Density-matrix bounds for H₃GeNH as Ge–N–H1 bends, (5e, 5o)

The model geometry is Cs, with these bond lengths in Å: Ge–N 1.87; N–H1 1.03; Ge–H2, Ge–H4 1.54; Ge–H3 1.54. Angles: H3–Ge–N 115°, H2–Ge–N 106°, H1–N–Ge 112°. Dihedrals: H2–Ge–N–H1 122°, H3–Ge–N–H1 0°. From there the angle Ge–N–H1 is set to θ = 90°, 105°, 120°, 135°, 150°, 165° and 180°, the two arms turning rigidly. At each point H is the Coulomb Hamiltonian of 5 electrons in the 5 natural orbitals of a ²A″ CASSCF/cc-pVDZ solution, with 19 inner orbitals (14 a′, 5 a″) kept full. This finite model is defined by its integrals in double precision, and its lower bounds say nothing about the continuum.

Orbitals at 105° (Cs labels; main atomic weights):
1 (a′): σ(N–H1); N 2p 57%, H1 1s 37%
2 (a′): σ(Ge–N); N 2p 63%, Ge 4p 23%
3 (a″): N 2p
4 (a′): σ*(Ge–N); Ge 4p 33%, N 2p 20%, Ge 4s 15%, non-valence 15%
5 (a′): σ*(N–H1); H1 1s 52%, N 2p 33%

E(θ) is H's lowest doublet eigenvalue, in millihartree (mEh) from −2132.055 hartree. The correlation energy will mean its depth below Φ, the high-spin determinant of these orbitals with most weight in that state. How do the lower bounds hold up along this path, and what do they prove about its shape?

Energy bounds are rounded outwards (lower ones down, upper ones up). The gaps and percentages that follow come from the printed numbers.

⟨H⟩ is linear in the one- and two-electron density matrices (the moments), so its minimum under conditions that every state obeys is a lower bound, here certified in interval arithmetic. The minimizing moments are called the optimum. With annihilators a, occupations n = a†a and their total N, ⟨B†B⟩ ≥ 0 for any linear combination B of monomials aa (D), a†a† (Q) or a†a (G). For aaa (T1) or a†aa (T2), the three-electron terms cancel in ⟨B†B + BB†⟩ ≥ 0. With S_z = S = 1/2, the sum rules are ⟨X(N↑ − 3)⟩ = ⟨X(N↓ − 2)⟩ = ⟨XS₊⟩ = 0 for X = 1 or a†a.

Full CI gives the trial state Ψ (²A″), which is numerically exact, so the gaps below are the lower bounds' own slack.
θ | natural occupations | weight of Φ | correlation energy | E ≤
90° | 1.97 1.97 1.00 0.03 0.03 | 0.97 | 48.4 | −39.407
105° | 1.98 1.97 1.00 0.03 0.02 | 0.97 | 47.5 | −47.449
120° | 1.98 1.97 1.00 0.03 0.02 | 0.97 | 46.7 | −46.640
135° | 1.98 1.97 1.00 0.03 0.02 | 0.97 | 46.1 | −39.841
150° | 1.98 1.97 1.00 0.03 0.02 | 0.97 | 45.3 | −30.025
165° | 1.98 1.97 1.00 0.03 0.02 | 0.98 | 44.0 | −20.484
180° | 1.98 1.98 1.00 0.02 0.02 | 0.98 | 42.1 | −14.598

Lower bounds, with each gap as a share of the correlation energy:
θ | DQ | DQG | DQG+T1 | DQG+T1+T2
90° | −133.3 (194%) | −40.760 (2.8%) | −39.736 (0.68%) | −39.492 (0.18%)
105° | −135.3 (185%) | −48.809 (2.9%) | −47.731 (0.59%) | −47.514 (0.14%)
120° | −130.5 (180%) | −48.000 (2.9%) | −46.893 (0.54%) | −46.692 (0.11%)
135° | −121.4 (177%) | −41.191 (2.9%) | −40.076 (0.51%) | −39.882 (0.089%)
150° | −110.1 (177%) | −31.356 (2.9%) | −30.248 (0.49%) | −30.060 (0.077%)
165° | −99.4 (179%) | −21.779 (2.9%) | −20.698 (0.49%) | −20.517 (0.075%)
180° | −92.1 (184%) | −15.822 (2.9%) | −14.806 (0.49%) | −14.633 (0.083%)
mean seconds | 0.07 | 0.1 | 0.2 | 1

Next is the DQG optimum, uncertified. An eigenvalue is the least value of a condition's mean square over B with coefficients of norm 1 (– if above −10⁻⁵).
θ | DQG gap | largest difference from Ψ's occupations | T1 eigenvalue | T2 eigenvalue | gap closed by T1
90° | 1.353 | 0.0017 | −0.0023 | −0.0039 | 76%
105° | 1.360 | 0.0016 | −0.0024 | −0.0041 | 79%
120° | 1.360 | 0.0019 | −0.0025 | −0.0043 | 81%
135° | 1.350 | 0.0019 | −0.0025 | −0.0043 | 83%
150° | 1.331 | 0.0020 | −0.0025 | −0.0042 | 83%
165° | 1.295 | 0.0020 | −0.0023 | −0.0040 | 83%
180° | 1.224 | 0.0018 | −0.0023 | −0.0039 | 83%

At 105°, where the DQG gap is largest in mEh, Ψ has the leading weights |22100⟩ 0.973, |20120⟩ 0.0086, |02102⟩ 0.0071 (digits are occupations of that point's natural orbitals, in order). The DQG optimum violates T1, for example on orbitals 1 [σ(N–H1)], 2 [σ(Ge–N)], 4 [σ*(Ge–N)] and 5 [σ*(N–H1)]. Take B₁ = a₅↑a₄↑a₁↓ and B₂ = a₄↓a₄↑a₂↑ (braces are anticommutators).
rounded mean of | Ψ | DQG
{B₁†, B₁} = n₁↓n₄↑n₅↑ + (1−n₁↓)(1−n₄↑)(1−n₅↑) = 1 − n₁↓ − n₄↑ − n₅↑ + n₁↓n₄↑ + n₁↓n₅↑ + n₄↑n₅↑ | 0.0017 | 0.0016
{B₂†, B₂} = n₂↑n₄↑n₄↓ + (1−n₂↑)(1−n₄↑)(1−n₄↓) | 0.0010 | 0.0007
{B₁†, B₂} = [n₄↑ + (1−n₄↑)]a†₁↓a†₅↑a₄↓a₂↑ = a†₁↓a†₅↑a₄↓a₂↑ | −0.0008 | −0.0021
In the last column the cross term's size exceeds the Cauchy–Schwarz limit √(0.0016×0.0007) = 0.0011. For B = B₁ + B₂, ⟨B†B + BB†⟩ = 0.0016 + 0.0007 − 2×0.0021 = −0.0019, against 0.0011 in Ψ. Alone, this 2×2 block gives E ≥ −48.778, closing 2.3% of the gap.

That optimum also violates T2, for example on orbitals 1 [σ(N–H1)], 2 [σ(Ge–N)], 4 [σ*(Ge–N)] and 5 [σ*(N–H1)]. Take B₁ = a†₂↑a₂↓a₁↓ and B₂ = a†₅↑a₄↓a₂↓.
rounded mean of | Ψ | DQG
{B₁†, B₁} = n₁↓(1−n₂↑)n₂↓ + (1−n₁↓)n₂↑(1−n₂↓) = n₂↑ − n₁↓n₂↑ + n₁↓n₂↓ − n₂↑n₂↓ | 0.0018 | 0.0015
{B₂†, B₂} = n₂↓n₄↓(1−n₅↑) + (1−n₂↓)(1−n₄↓)n₅↑ | 0.0010 | 0.0013
{B₁†, B₂} = −[n₂↓ + (1−n₂↓)]a†₁↓a†₅↑a₄↓a₂↑ = −a†₁↓a†₅↑a₄↓a₂↑ | 0.0008 | 0.0021
In the last column the cross term's size exceeds the Cauchy–Schwarz limit √(0.0015×0.0013) = 0.0014. For B = B₁ − B₂, ⟨B†B + BB†⟩ = 0.0015 + 0.0013 − 2×0.0021 = −0.0014, against 0.0012 in Ψ. Alone, this 2×2 block gives E ≥ −48.802, closing 0.5% of the gap.

At 180°, Ψ has the leading weights |22100⟩ 0.978, |11111⟩ 0.0078, |20120⟩ 0.0054. The DQG optimum violates T1, for example on orbitals 1 [σ(Ge–N, N–H1)], 2 [on N], 4 [σ*(N–H1)] and 5 [σ*(Ge–N, N–H1)]. Take B₁ = a₅↓a₄↓a₂↑ and B₂ = a₅↓a₅↑a₁↓.
rounded mean of | Ψ | DQG
{B₁†, B₁} = n₂↑n₄↓n₅↓ + (1−n₂↑)(1−n₄↓)(1−n₅↓) = 1 − n₂↑ − n₄↓ − n₅↓ + n₂↑n₄↓ + n₂↑n₅↓ + n₄↓n₅↓ | 0.0019 | 0.0019
{B₂†, B₂} = n₁↓n₅↑n₅↓ + (1−n₁↓)(1−n₅↑)(1−n₅↓) | 0.0015 | 0.0000
{B₁†, B₂} = [n₅↓ + (1−n₅↓)]a†₂↑a†₄↓a₅↑a₁↓ = a†₂↑a†₄↓a₅↑a₁↓ | 0.0014 | 0.0021
In the last column B₂ has a mean square of about zero, which by Cauchy–Schwarz leaves no room for such a cross term. For B = B₁ − B₂, ⟨B†B + BB†⟩ = 0.0019 + 0.0000 − 2×0.0021 = −0.0023, against 0.0006 in Ψ. Alone, this 2×2 block, the better of two tried, gives E ≥ −15.782, closing 3.3% of the gap.

One point's lower bound and another's upper bound enclose E(180°) − E(105°), which the trial energies put at 32.851.
conditions | at least | at most | width over that
DQG | −15.822 − (−47.449) = 31.627 | −14.598 − (−48.809) = 34.211 | 7.9%
DQG+T1 | −14.806 − (−47.449) = 32.643 | −14.598 − (−47.731) = 33.133 | 1.5%
DQG+T1+T2 | −14.633 − (−47.449) = 32.816 | −14.598 − (−47.514) = 32.916 | 0.30%
DQG+T1 proves that 105° is the lowest of these points in this orbital space, whereas DQG cannot rule out 120°.